Is there a complete gap above band 1 of a face-centred cubic lattice with space group Fm3̄m?

An atom in the infinite continuum has H = −∇² + V with

V = 4 cos x cos y cos z + 0.6 (cos 2x + cos 2y + cos 2z).

Lengths are in units of a/2π and energies of (2πħ/a)²/2m, for a cube of side a. Reciprocal vectors G = (h, j, l) have integer entries that are all even or all odd, and |G|² = h² + j² + l². Bound Δ = min E₂(k) − max E₁(k), over the whole Brillouin zone of the primitive cell.

Bounds are rounded outwards (lower ones down, upper ones up), and squared distances are rounded up. Percentages and bounds on Δ come from the printed numbers, unless marked “before rounding” or “by slope”.

Term by term V ≥ −(4×1 + 0.6×3) = −5.8, and subdividing the cell proves V ≥ v = −2.21. Treated as separate oscillators (uncertified), the wells give Δ ≈ 1.0.

well at (in units of π) | per primitive cell | V | curvatures κ | quanta √(2κ) | lowest level
(0, 0, 1) | 1 | −2.20 | 1.60, 1.60, 1.60 | 1.79, 1.79, 1.79 | 0.49
(1/2, 1/2, 1/2) | 2 | −1.80 | 2.40, 2.40, 2.40 | 2.19, 2.19, 2.19 | 1.49

Symmetry and time reversal leave 1/48 of the zone, a polyhedron with corners Γ = (0, 0, 0), L = (1/2, 1/2, 1/2), X = (1, 0, 0), U = (1, 1/4, 1/4), K = (3/4, 3/4, 0) and W = (1, 1/2, 0), where |k|² ≤ 5/4. Plane waves up to a cutoff give upper bounds. On the rest H(k) ≥ d(G) = (|G| − |k|max)² − 2.21. If every d exceeds 2.1, subtracting Σ V|G⟩⟨G|V/(d − 2.1) over them (Schur) gives a lower matrix, whose levels below 2.1 are lower bounds at every k. Where a coarse search puts the edges, the two matrices give:

G² up to | waves | least d | E₁ at W | E₂ at X
8 | 27 | (√11 − 1.12)² − 2.21 ≈ 2.6 | [−1.434, 0.334] | [0.191, 0.558]
16 | 65 | (√19 − 1.12)² − 2.21 ≈ 8.3 | [0.2950, 0.2978] | [0.4778, 0.4823]
27 | 169 | (√32 − 1.12)² − 2.21 ≈ 18.4 | [0.296459, 0.296466] | [0.480205, 0.480219]

With 169 waves, the symmetry points and corners show that Δ ≤ 0.481 − 0.296 = 0.185:

k | levels for V = 0 | E₁ | E₂
Γ | 0, 3 (×8) | [−0.488, −0.487] | [2.047, 2.048]
L | 3/4 (×2) | [−0.008, −0.007] | [0.537, 0.538]
X | 1 (×2) | [0.285, 0.286] | [0.480, 0.481]
W | 5/4 (×4) | [0.296, 0.297] | [0.719, 0.720]
U | 9/8 (×3) | [0.252, 0.253] | [0.600, 0.601]

In between, use that H(k) − |k|² is affine in k. Cut the domain into eight cells and freeze the lowest state of each centre. Its energy is at least E₁ and convex in k, so the corners prove E₁ ≤ 0.488:

corners (worst 6 cells) | top Ritz value there
Γ, L, K, (1/2, 1/4, 0) | −0.401, 0.157, 0.488, −0.208
(1/2, 1/4, 0), L, U, W | −0.061, 0.072, 0.369, 0.469
(1/2, 1/4, 0), X, U, W | −0.098, 0.372, 0.390, 0.467
(1/2, 1/4, 0), L, K, W | −0.067, 0.088, 0.348, 0.461
(1/2, 1/8, 1/8), X, U, (1/2, 1/4, 0) | −0.220, 0.381, 0.458, −0.193
(1/2, 1/8, 1/8), L, U, (1/2, 1/4, 0) | −0.207, 0.116, 0.443, −0.179

For E₂, cut the domain afresh, and in each cell add to the lower matrix a large multiple of the projector on the centre's lowest state. That has rank one, so the least eigenvalue μ is still at most E₂. For any point c, μ − |k − c|² is concave in k, so its least value at the corners bounds the whole cell. With rounded entries this gives E₂ ≥ 0.369:

corners (worst 6 cells) | μ there | c | squared distance to c | least difference
Γ, L, K, (1/2, 1/4, 0) | 2.045, 0.389, 0.598, 1.240 | (0.56, 0.56, 0.39) | 0.780, 0.020, 0.225, 0.252 | 0.369
Γ, X, U, W | 2.046, 0.404, 0.449, 0.539 | (1, 0.12, 0.05) | 1.017, 0.017, 0.057, 0.147 | 0.387
(1/4, 1/4, 1/4), L, (1/2, 1/8, 1/8), (1/2, 1/4, 0) | 1.194, 0.390, 1.215, 1.240 | L | 0.188, 0, 0.282, 0.313 | 0.390
(1/2, 1/4, 0), L, U, W | 1.110, 0.492, 0.500, 0.580 | (0.74, 0.42, 0.33) | 0.196, 0.093, 0.103, 0.183 | 0.397
(1/2, 1/4, 0), L, K, W | 1.122, 0.488, 0.589, 0.581 | (0.7, 0.5, 0.3) | 0.193, 0.080, 0.155, 0.180 | 0.401
(1/2, 1/8, 1/8), L, (3/4, 3/8, 3/8), (1/2, 1/4, 0) | 1.193, 0.430, 0.490, 1.217 | (0.55, 0.48, 0.48) | 0.255, 0.004, 0.063, 0.286 | 0.426

Conversely, E₁ ≥ 0.296459 at W and E₂ ≤ 0.480219 at X, so Δ ≤ 0.183760. The slack is the distance to that, as a share of its size. Now bisect the worst cell repeatedly, each half keeping its parent's bound if that is better. Here the corner values and distances aren't rounded. For comparison, the last column uses only that √(E + 2.21) has slope at most 1 in k, with at least as many cells.

cells | max E₁ ≤ | min E₂ ≥ | Δ ≥ | slack | time | Δ ≥, by slope
3 + 3 | 0.563 | 0.343 | −0.220 | 220% | 70 ms | −4.215
8 + 8 | 0.488 | 0.371 | −0.117 | 164% | 0.2 s | −2.601
40 + 40 | 0.397 | 0.434 | 0.037 | 80% | 1.2 s | −1.187
200 + 200 | 0.310 | 0.480 | 0.170 | 7.5% | 6.5 s | −0.464
800 + 200 | 0.29648 | 0.48009 | 0.18361 | 0.082% | 11 s | −0.109

So 0.18361 ≤ Δ ≤ 0.183760, and the gap is complete. Before rounding, the cutoff's uncertainty in the two levels behind the upper bound makes up 14% of this interval. Discarding the cells whose bounds rule them out puts the maximum within 0.27 of W, up to symmetry. The oscillator estimate is about 5.4 times the gap.

The same proof at other depths gives:

V scaled by | max E₁ | min E₂ | Δ
0.25 | [1.054, 1.056] | [0.804, 0.809] | [−0.252, −0.245]
0.5 | [0.824, 0.831] | [0.767, 0.770] | [−0.064, −0.054]
0.75 | [0.570, 0.584] | [0.640, 0.643] | [0.056, 0.073]
1 | [0.296459, 0.29648] | [0.48009, 0.480219] | [0.18361, 0.183760]

The gap opens between 0.5 and 0.75 times this depth.